Sharing the field among bonds: the XYZ model in a field on an open chain of three sites

Each site has a spin ½ with Pauli matrices X, Y, Z, and a string is a product of these. Enclose the lowest eigenvalue E₀ of
  (a) H = −5X₁X₂ − Y₁Y₂ + 4X₂X₃ − Y₂Y₃ − 6Z₁ − 6Z₂ − 6Z₃
  (b) H = −5X₁X₂ − 2Y₁Y₂ − Z₁Z₂ − 5X₂X₃ − 2Y₂Y₃ − Z₂Z₃ − 6Z₁ − 4Z₂ − 6Z₃
  (c) H = −5X₁X₂ − Y₁Y₂ + 2Z₁Z₂ − 5X₂X₃ − Y₂Y₃ + 2Z₂Z₃ − 8Z₁ − 2Z₂ − 8Z₃
  (d) H = 2X₁X₂ − Y₁Y₂ − 3X₂X₃ − Y₂Y₃ + 2Z₂Z₃ − 6Z₁ − Z₂ − Z₃

Bounds are rounded outwards (lower ones down, upper ones up). Percentages come from the rounded numbers as printed.

(a) Giving each term its own lowest eigenvalue, E₀ ≥ −29. On one bond, ZZ = q = ±1 is conserved, so YY = −qXX and the second Z is q times the first. That leaves two anticommuting strings, so xXX + yYY + zZZ with fields −b and −b′ has the lowest level qz − √((x − qy)² + (b + qb′)²), listed below for q = 1 and then −1. Each site's field may be divided among its bonds so as to raise the total. Split H into the left sides of
  −5X₁X₂ − Y₁Y₂ − 6Z₁ − 2Z₂ ≥ min(−√(4² + 8²), −√(6² + 4²)) = −4√5
  4X₂X₃ − Y₂Y₃ − 4Z₂ − 6Z₃ ≥ min(−√(5² + 10²), −√(3² + 2²)) = −5√5
So E₀ ≥ −9√5 ≥ −20.1247.

For an upper bound, start from the state with Z₁ = Z₂ = Z₃ = 1. With c = cos θ and s = sin θ, U = exp(iθG/2) has U†PU = cP + i·sPG if P anticommutes with G. Apply U in turn for
  G = Y₂X₃, c₁ = 12/13, s₁ = 5/13
  G = Y₁X₂, c₂ = 24/25, s₂ = −7/25
Only products of the fixed strings have nonzero means in the starting state, so ⟨X₁X₂⟩ = −s₂ = 7/25, ⟨Y₁Y₂⟩ = c₁s₂ = −84/325, ⟨X₂X₃⟩ = −s₁ = −5/13, ⟨Y₂Y₃⟩ = s₁c₂ = 24/65, ⟨Z₁⟩ = c₂ = 24/25, ⟨Z₂⟩ = c₁c₂ = 288/325, ⟨Z₃⟩ = c₁ = 12/13. This gives ⟨H⟩ = −5·(7/25) + 84/325 + 4·(−5/13) − 24/65 − 6·(24/25) − 6·(288/325) − 6·(12/13) = −6391/325 ≤ −19.6646.

Hence −20.1247 ≤ E₀ ≤ −19.6646, a gap of 2.3% of the trial energy's depth below the spectrum's mean (at 0). Numerically (uncertified) E₀ ≈ −19.7064, so the lower bound has 91% of the slack.

(b) Term by term, E₀ ≥ −32. Split H into the left sides of
  −5X₁X₂ − 2Y₁Y₂ − Z₁Z₂ − 6Z₁ − 2Z₂ ≥ min(−1 − √(3² + 8²), 1 − √(7² + 4²)) = −1 − √73
  −5X₂X₃ − 2Y₂Y₃ − Z₂Z₃ − 2Z₂ − 6Z₃ ≥ −1 − √73
So E₀ ≥ −2 − 2√73 ≥ −19.0881.

For an upper bound, take the state (unnormalized, with Z = 1 on ↑):
  7|↑↑↑⟩ + |↑↓↓⟩ + |↓↑↓⟩ + |↓↓↑⟩ on sites 1, 2 and 3, with ⟨Z₁⟩ = ⟨Z₂⟩ = ⟨Z₃⟩ = ⟨Z₁Z₂⟩ = ⟨Z₂Z₃⟩ = 12/13, ⟨X₁X₂⟩ = ⟨X₂X₃⟩ = 4/13, ⟨Y₁Y₂⟩ = ⟨Y₂Y₃⟩ = −3/13
This gives ⟨H⟩ = −5·(4/13) − 2·(−3/13) − 12/13 − 5·(4/13) − 2·(−3/13) − 12/13 − 6·(12/13) − 4·(12/13) − 6·(12/13) = −244/13 ≤ −18.7692.

Hence −19.0881 ≤ E₀ ≤ −18.7692, a gap of 1.7% of the trial energy's depth below the spectrum's mean (at 0). Numerically E₀ ≈ −18.9215, so the lower bound has 52% of the slack.

(c) Term by term, E₀ ≥ −34. Split H into the left sides of
  −5X₁X₂ − Y₁Y₂ + 2Z₁Z₂ − 8Z₁ − Z₂ ≥ min(2 − √(4² + 9²), −2 − √(6² + 7²)) = −2 − √85
  −5X₂X₃ − Y₂Y₃ + 2Z₂Z₃ − Z₂ − 8Z₃ ≥ −2 − √85
So E₀ ≥ −4 − 2√85 ≥ −22.4391.

For an upper bound, take the state:
  |↑↑↓⟩ + 3|↑↓↑⟩ + |↓↑↑⟩ on sites 1, 2 and 3, with ⟨Z₁⟩ = ⟨Z₃⟩ = 9/11, ⟨Z₂⟩ = −7/11, ⟨X₁X₂⟩ = ⟨Y₁Y₂⟩ = ⟨X₂X₃⟩ = ⟨Y₂Y₃⟩ = 6/11, ⟨Z₁Z₂⟩ = ⟨Z₂Z₃⟩ = −9/11
This gives ⟨H⟩ = −5·(6/11) − 6/11 + 2·(−9/11) − 5·(6/11) − 6/11 + 2·(−9/11) − 8·(9/11) − 2·(−7/11) − 8·(9/11) = −238/11 ≤ −21.6363.

Hence −22.4391 ≤ E₀ ≤ −21.6363, a gap of 3.7% of the trial energy's depth below the spectrum's mean (at 0). Numerically E₀ ≈ −21.7798, so the lower bound has 82% of the slack.

(d) Term by term, E₀ ≥ −17. Split H into the left sides of
  2X₁X₂ − Y₁Y₂ − 6Z₁ + (1/2)Z₂ ≥ min(−√(3² + (11/2)²), −√(1² + (13/2)²)) = −√173/2
  −3X₂X₃ − Y₂Y₃ + 2Z₂Z₃ − (3/2)Z₂ − Z₃ ≥ min(2 − √(2² + (5/2)²), −2 − √(4² + (1/2)²)) = −2 − √65/2
So E₀ ≥ −2 − √65/2 − √173/2 ≥ −12.6077.

For an upper bound, take the state:
  7|↑↑↓⟩ + 7|↑↓↑⟩ − |↓↓↓⟩ on sites 1, 2 and 3, with ⟨Z₁⟩ = 97/99, ⟨Z₂⟩ = ⟨Z₃⟩ = −1/99, ⟨X₁X₂⟩ = −14/99, ⟨Y₁Y₂⟩ = 14/99, ⟨X₂X₃⟩ = ⟨Y₂Y₃⟩ = 98/99, ⟨Z₂Z₃⟩ = −97/99
This gives ⟨H⟩ = 2·(−14/99) − 14/99 − 3·(98/99) − 98/99 + 2·(−97/99) − 6·(97/99) + 1/99 + 1/99 = −1208/99 ≤ −12.2020.

Hence −12.6077 ≤ E₀ ≤ −12.2020, a gap of 3.3% of the trial energy's depth below the spectrum's mean (at 0). Numerically E₀ ≈ −12.2507, so the lower bound has 88% of the slack.